10 repelling beads joined by 13 springs

Classical beads a to j move in three dimensions. Each of the springs ab, ad, bc, be, cd, de, ef, fg, fi, gh, gj, hi, ij has the energy r²/2, and each of the 45 pairs of beads adds 1/r, r being their distance. Springs can cross. Enclose the lowest energy E₀.

Bounds are rounded outwards (lower ones down, upper ones up), the best c down, and energies in other dimensions up. Unless stated otherwise, gaps come from the printed bounds.

For any w > 0, 1/r ≥ m(w) − wr²/2 with m = (3/2)w^(1/3), and equality at w = 1/r³. Giving each pair a weight w leaves Σ m(w) plus a quadratic form in the positions, with the matrix Ω = L − L(w), where L is the springs' graph Laplacian and L(w) that of the weights. So Ω ⪰ 0 proves E₀ ≥ Σ m(w).

Equal weights. The degrees are 2, 3, 2, 3, 3, 3, 3, 2, 3, 2, and det(λ − L) = λ(λ − 2)³(λ − 3)²(λ − 5)(λ³ − 9λ² + 20λ − 4). Its lowest nonzero root, 0.2215, must cover the eigenvalue 10w of L(w), so w = 0.02215 and E₀ ≥ 18.95.

Paths. There are 13, 12, 8, 8, 4 pairs at graph distances D = 1, 2, 3, 4, 5. Try w = c/D³. By Cauchy–Schwarz a pair's r² is at most D times the sum of r² along a shortest path, so it loads each spring there by c/D², shared equally among such paths. The loads, divided by c, are
ef: 1 + 4/4 + 8/9 + 8/16 + 4/25 = 3.5489
be de fg fi: 1 + (7/3)/4 + 3/9 + 4/16 + 2/25 = 2.2467
ab ad bc cd gh gj hi ij: 1 + (4/3)/4 + (1/2)/9 + 1/16 + 1/25 = 1.4914
Loads up to 1 keep Ω ⪰ 0, so c ≈ 0.2818. The unrounded c gives m ≈ 0.9834, 0.4917, 0.3278, 0.2458, 0.1967 and E₀ ≥ 24.06. Testing Ω directly allows c = 0.4067, for 27.19.

Free weights. E is convex in the Gram matrix of the beads, so its minimum in 9 dimensions is easy to find, and its unrounded distances give the best w, here rounded down.
pairs | D | r | w | m | r in 3D
ab ad bc cd gh gj hi ij | 1 | 1.157 | 0.645 | 1.2960 | 1.16
be de fg fi | 1 | 1.362 | 0.395 | 1.1006 | 1.36
ef | 1 | 1.727 | 0.194 | 0.8683 | 1.73
ac hj | 2 | 1.549 | 0.268 | 0.9671 | 1.55
ae ce fh fj | 2 | 2.012 | 0.122 | 0.7440 | 2.01
bd gi | 2 | 1.174 | 0.617 | 1.2770 | 1.17
bf df eg ei | 2 | 3.013 | 0.0365 | 0.4976 | 3.01
af cf eh ej | 3 | 3.666 | 0.0202 | 0.4085 | 3.67
bg bi dg di | 3 | 4.266 | 0.0128 | 0.3509 | 4.27
ag ai bh bj cg ci dh dj | 4 | 4.910 | 0.00844 | 0.3054 | 4.82–5.00
ah aj ch cj | 5 | 5.550 | 0.00584 | 0.2701 | 5.55
Ω has the diagonal 0.271, 0.619, 0.271, 0.619, 1.659, 1.659, 0.619, 0.271, 0.619, 0.271, and exact elimination finds only the positive pivots 0.271, 0.154, 0.006, 0.004, 0.292, 0.277, 0.02, 0.003, 0.002. So E₀ ≥ 31.654. Weights of 14 digits (0.01 s) give 31.67488, and with the best of 150 descents in 3D,
31.67488 ≤ E₀ ≤ 31.67576.

Relative to the upper bound, the gap is 40% with equal weights, 24% with paths, 14% with the best c and 0.0028% with free weights. The relaxed optimum spans 5 dimensions (numerically), with Σx² = 48.6, 1.20, 1.20, 0.690, 0.690 along its principal axes. The trial has Σx² = 48.6, 1.89, 1.89. Of the gap, from unrounded values, under 0.1% is the quadratic form Ω, and the tangents lose over 99.9%, led by the row of ag (99.9%). The best energies found in 1D (38.8028) and in 2D (32.5012) obey the same bound.